The magnetization curve of the spin-½ Heisenberg chain of linked isosceles triangles

Each cell n ∈ ℤ has spins aₙ, bₙ and cₙ of length ½ (ħ = 1), and

H = H₀ − h Sᶻ_total, with H₀ = Σₙ [aₙ·bₙ + bₙ·cₙ + 0.5 aₙ·cₙ + 0.25 cₙ·aₙ₊₁].

Bound M, the ground state's Sᶻ per cell, for h ≥ 0.

Bounds on energies, M and h are rounded outwards (lower ones down, upper ones up). Widths come from the printed bounds.

Let e(h) be the ground-state energy per cell. At h = 1.4, the translates of

K = 0.25 a₁·b₁ + 0.75 a₂·b₂ + 0.75 b₁·c₁ + 0.25 b₂·c₂ + 0.25 a₁·c₁ + 0.25 a₂·c₂ + 0.25 c₁·a₂ − 0.3 aᶻ₁ − 1.1 aᶻ₂ − 0.7 bᶻ₁ − 0.7 bᶻ₂ − 1.1 cᶻ₁ − 0.3 cᶻ₂

add up to H. The lowest sectors of K begin at −1.250 for total Sᶻ = 0 (20 states), −1.5540 for 1 (15), −1.522 for 2 (6) and −1.4125 for 3 (1). So e(1.4) ≥ −1.5540.

Below, L ≤ e comes in the same way from clusters of up to ten spins, with the best added operator that cancels between translates. These are separate certificates, which are not printed, and L(1.4) = −1.55216 improves on the bound from K. A matrix-product state with ⟨H₀⟩ ≤ ε and magnetization m (both rounded safely) gives e ≤ U = ε − hm, rounded up. Reversing all spins shows that M ≥ 0 for h > 0. A ground state at h is a trial state at h′, so (h′ − h)M ≤ U(h) − L(h′), and the best h′ on each side gives the last column. A cluster certificate proves M = 1.5 for h > 1.594.

h | ε | m | U | L | proved M
0 | −0.9396 | 0 | −0.9396 | −0.9463 | within ±0.14
0.2 | −0.9122 | 0.2488 | −0.9619 | −0.967 | 0.07 to 0.46
0.4 | −0.85214 | 0.5 | −1.05214 | −1.05216 | 0.425 to 0.501
0.6 | −0.85214 | 0.5 | −1.15214 | −1.15216 | 0.49990 to 0.50003
0.8 | −0.85214 | 0.5 | −1.25214 | −1.25216 | 0.49995 to 0.50004
1 | −0.85214 | 0.5 | −1.35214 | −1.35216 | 0.49996 to 0.50005
1.2 | −0.85214 | 0.5 | −1.45214 | −1.45216 | 0.49997 to 0.50010
1.4 | −0.85214 | 0.5 | −1.55214 | −1.55216 | 0.49 to 0.81
1.6 | 0.6875 | 1.5 | −1.7125 | −1.7125 | 1.5

The trial energy −0.85214 − 0.5h exceeds L(0.4) by at most 0.00002 and L(1.4) by at most 0.00002, so 0.5 − 0.00002/(h − 0.4) ≤ M ≤ 0.5 + 0.00002/(1.4 − h) in between. For 0.65 ≤ h ≤ 1.15, this keeps M within 0.49992 to 0.50008, where 1/2 is 1/3 of saturation. The trial state at h = 0.4 has, averaged over n, ⟨aᶻₙ⟩ = 0.318, ⟨bᶻₙ⟩ = −0.136, ⟨cᶻₙ⟩ = 0.318, ⟨aₙ·bₙ⟩ = −0.497, ⟨bₙ·cₙ⟩ = −0.497, ⟨aₙ·cₙ⟩ = 0.248 and ⟨cₙ·aₙ₊₁⟩ = 0.069.

At h = 1, the rows 0.4 and 1.4 give (−1.05216 + 1.35214)/0.6 ≤ M ≤ (−1.35214 + 1.55216)/0.4. That interval depends on the cluster (a run of sites in the order a₁, b₁, c₁, a₂, …) as follows.

best of up to three clusters of each length, by the sum of both L | L(0.4) | L(1.4) | M(1) | width, as a part of saturation | time
a₁…a₂ | −1.0608 | −1.577 | 0.485 to 0.563 | 5.2% | 0.1 s
a₁…b₂ | −1.0608 | −1.5545 | 0.485 to 0.506 | 1.4% | 0.1 s
b₁…a₃ | −1.0538 | −1.554 | 0.4972 to 0.5047 | 0.50% | 0.2 s
a₁…a₃ | −1.05243 | −1.55238 | 0.4995 to 0.5006 | 0.073% | 0.3 s
a₁…b₃ | −1.05224 | −1.55223 | 0.49983 to 0.50023 | 0.027% | 0.7 s
a₁…c₃ | −1.05223 | −1.55223 | 0.49985 to 0.50023 | 0.025% | 2 s
first table (up to 10 spins) | −1.05216 | −1.55216 | 0.49996 to 0.50005 | 0.0060% | 14 s

The rounded table can't prove an exactly flat plateau, but it limits how wide one can be. A state of magnetization M has ⟨H₀⟩ ≥ L + hM for every row of the first table. To be a ground state it must lie at or below every trial energy, which is possible only between the fields listed here for chosen values of M, and in any case not beyond the saturation bound 1.594.

M | ⟨H₀⟩ ≥ | lowest h | highest h
0 | −0.9463 | 0 | (−0.9122 + 0.9463)/0.2488 ≤ 0.14
1/2 | −0.85216 | (−0.85216 + 0.9122)/(0.5 − 0.2488) ≥ 0.23 | (0.6875 + 0.85216)/(1.5 − 0.5) ≤ 1.54
1 | −0.1125 | (−0.1125 + 0.85214)/(1 − 0.5) ≥ 1.47 | (0.6875 + 0.1125)/(1.5 − 1) ≤ 1.60